Which solvable potential comes closest to the soft-core Coulomb potential?

In the continuum in three dimensions, H = −½∇² + V(r) in atomic units, with V(r) = −1/√(r² + 100). With n radial nodes, bound the levels (n = 1, ℓ = 2), (n = 2, ℓ = 1), (n = 3, ℓ = 0) and (n = 0, ℓ = 6) by pointwise comparison with solvable potentials. Errors, in brackets, are relative to the binding energy.

Bounds are rounded outwards (lower ones down, upper ones up). Errors and the gap come from the printed numbers.

Let U be V plus the centrifugal term. If U − W ≥ c everywhere, min–max puts each level above c plus W's level, and U − W ≤ c puts it below. Each c is proved in interval arithmetic, for rounded parameters. Only some of the forms tried are listed. On each side the last is the best, leaving aside any that barely improves on a simpler one. Errors are measured from the middle of the node count's interval.

For n = 1, ℓ = 2, U = −1/√(r² + 100) + 3/r², and a validated node count gives −0.021413 < E < −0.021412.
- The Coulomb form, W = ½[s(s − 1)/r² − b/r], has the level ½[−b²/(2n + 2s)²]. With s = 3 and b = 1.49: W = 3/r² − 0.745/r and U − W ≥ −0.00753, tightest at r ≈ 21. Adding ½[−(1.49/8)²] ≈ −0.01734 gives E ≥ −0.0249 (16%).
- The Pöschl–Teller form, W = ½[α²s(s − 1)/sinh²(αr) − α²b(b + 1) sech²(αr)], has the level ½[−α²(b − s − 2n)²] if b > s + 2n. With α = 0.045, s = 2.55 and b = 6.57: W = 0.00400190625/sinh²(0.045r) − 0.05035658625 sech²(0.045r) and U − W ≥ −0.017836, tightest at r ≈ 10 and 35. Adding ½[−(0.045·2.02)²] ≈ −0.004131 gives E ≥ −0.02197 (2.6%).
- From below, the search found no gain from moving s away from 3 in the Coulomb form.
- Pöschl–Teller, with α = 0.026, s = 3 and b = 12.2: W = 0.002028/sinh²(0.026r) − 0.05443152 sech²(0.026r) and U − W ≤ 0.00037, tightest at r ≈ 28 and ∞. Adding ½[−(0.026·7.2)²] ≈ −0.01752 gives E ≤ −0.0171 (20%).
- Kratzer, with s = 4.26 and b = 2.22: W = 6.9438/r² − 1.11/r and U − W ≤ 0.001095, tightest at r ≈ 12. Adding ½[−(2.22/10.52)²] ≈ −0.022266 gives E ≤ −0.02117 (1.1%).
- The trigonometric Rosen–Morse form, W = ½[s(s − 1)α²/sin²(αr) − bα cot(αr)], has the level ½[−b²/(2n + 2s)² + α²(n + s)²] inside a wall at π/α. With α = 0.0094, s = 4.17 and b = 2.11: W = 0.000584011002/sin²(0.0094r) − 0.009917 cot(0.0094r) and U − W ≤ −0.00157, tightest at r ≈ 35. Adding ½[0.048598² − (2.11/10.34)²] ≈ −0.0196397 gives E ≤ −0.02120 (0.99%).
The gap is 3.6%. This is how far the two best curves lie from U:
r | 8.3 | 14 | 32 | 41 | 52
probability inside r | 2% | 14% | 49% | 84% | 98%
Pöschl–Teller, below | 0.00098 | 0.00084 | 0.00007 | 0.00029 | 0.00174
trigonometric Rosen–Morse, above | 0.00112 | 0.00024 | 0.00001 | 0.00003 | 0.00021

For n = 2, ℓ = 1, U = −1/√(r² + 100) + 1/r², and a validated node count gives −0.018824 < E < −0.018823.
- Coulomb, with s = 2 and b = 1.49: W = 1/r² − 0.745/r and U − W ≥ −0.00753, tightest at r ≈ 21. Adding ½[−(1.49/8)²] ≈ −0.01734 gives E ≥ −0.0249 (32%).
- Pöschl–Teller, with α = 0.045, s = 1.7 and b = 7.32: W = 0.001204875/sinh²(0.045r) − 0.06166368 sech²(0.045r) and U − W ≥ −0.01739, tightest at r ≈ 7.1 and 40. Adding ½[−(0.045·1.62)²] ≈ −0.00266 gives E ≥ −0.0201 (6.8%).
- Pöschl–Teller, with α = 0.021, s = 2 and b = 13.8: W = 0.000441/sinh²(0.021r) − 0.04503492 sech²(0.021r) and U − W ≤ 0.00005, tightest at r ≈ 35 and ∞. Adding ½[−(0.021·7.8)²] ≈ −0.01342 gives E ≤ −0.0133 (29%).
- Kratzer, with s = 3.63 and b = 2.18: W = 4.77345/r² − 1.09/r and U − W ≤ 0.000683, tightest at r ≈ 11 and 55. Adding ½[−(2.18/11.26)²] ≈ −0.018742 gives E ≤ −0.01805 (4.1%).
- Trigonometric Rosen–Morse, with α = 0.014, s = 3.29 and b = 1.86: W = 0.0007383418/sin²(0.014r) − 0.01302 cot(0.014r) and U − W ≤ −0.005463, tightest at r ≈ 43. Adding ½[0.07406² − (1.86/10.58)²] ≈ −0.012711 gives E ≤ −0.01817 (3.5%).

For n = 3, ℓ = 0, U = −1/√(r² + 100), and a validated node count gives −0.01621 < E < −0.01620.
- Coulomb, with s = 1 and b = 1.49: W = −0.745/r and U − W ≥ −0.00753, tightest at r ≈ 21. Adding ½[−(1.49/8)²] ≈ −0.01734 gives E ≥ −0.0249 (54%).
- Pöschl–Teller, with α = 0.045, s = 0.9 and b = 8.18: W = −0.000091125/sinh²(0.045r) − 0.076031055 sech²(0.045r) and U − W ≥ −0.01658, tightest at r ≈ 3.6 and 44. Adding ½[−(0.045·1.28)²] ≈ −0.00166 gives E ≥ −0.0183 (13%).
- Pöschl–Teller, with α = 0.018, s = 1 and b = 15.1: W = −0.03938382 sech²(0.018r) and U − W ≤ 0.00016, tightest at r ≈ 41 and ∞. Adding ½[−(0.018·8.1)²] ≈ −0.01063 gives E ≤ −0.0104 (36%).
- Kratzer, with s = 3.23 and b = 2.14: W = 3.60145/r² − 1.07/r and U − W ≤ 0.00042, tightest at r ≈ 10 and 75. Adding ½[−(2.14/12.46)²] ≈ −0.01475 gives E ≤ −0.0143 (12%).
- Trigonometric Rosen–Morse, with α = 0.014, s = 2.69 and b = 1.71: W = 0.0004455178/sin²(0.014r) − 0.01197 cot(0.014r) and U − W ≤ −0.00645, tightest at r ≈ 6.6 and 53. Adding ½[0.07966² − (1.71/11.38)²] ≈ −0.00812 gives E ≤ −0.0145 (11%).

For n = 0, ℓ = 6, U = −1/√(r² + 100) + 21/r², and a validated node count gives −0.0097470 < E < −0.0097469.
- Coulomb, with s = 7 and b = 1.89: W = 21/r² − 0.945/r and U − W ≥ −0.0007121, tightest at r ≈ 51. Adding ½[−(1.89/14)²] ≈ −0.0091125 gives E ≥ −0.009825 (0.80%).
- Pöschl–Teller, with α = 0.019, s = 5.01 and b = 8.74: W = 0.00362626305/sinh²(0.019r) − 0.0153655318 sech²(0.019r) and U − W ≥ −0.00728, tightest at r ≈ 39 and 65. Adding ½[−(0.019·3.73)²] ≈ −0.0025113 gives E ≥ −0.009792 (0.46%).
- The oscillator form, W = ½[s(s − 1)/r² + b²r²], has the level ½[b(4n + 2s + 1)]. With s = 7 and b = 0.00216: W = 21/r² + 0.0000023328r² and U − W ≤ −0.024831, tightest at r ≈ 59. Adding ½[0.00216·15] ≈ 0.016200 gives E ≤ −0.00863 (11%).
- Pöschl–Teller, with α = 0.014, s = 7 and b = 16.7: W = 0.004116/sinh²(0.014r) − 0.02896782 sech²(0.014r) and U − W ≤ 0.000181, tightest at r ≈ 56. Adding ½[−(0.014·9.7)²] ≈ −0.0092208 gives E ≤ −0.00903 (7.4%).
- Kratzer, with s = 7.56 and b = 2.18: W = 24.7968/r² − 1.09/r and U − W ≤ 0.0006746, tightest at r ≈ 56. Adding ½[−(2.18/15.12)²] ≈ −0.0103939 gives E ≤ −0.009719 (0.29%).

By these comparisons, the step from (n = 1, ℓ = 2) up to (n = 2, ℓ = 1) is between 0.0011 and 0.0038, which proves their order.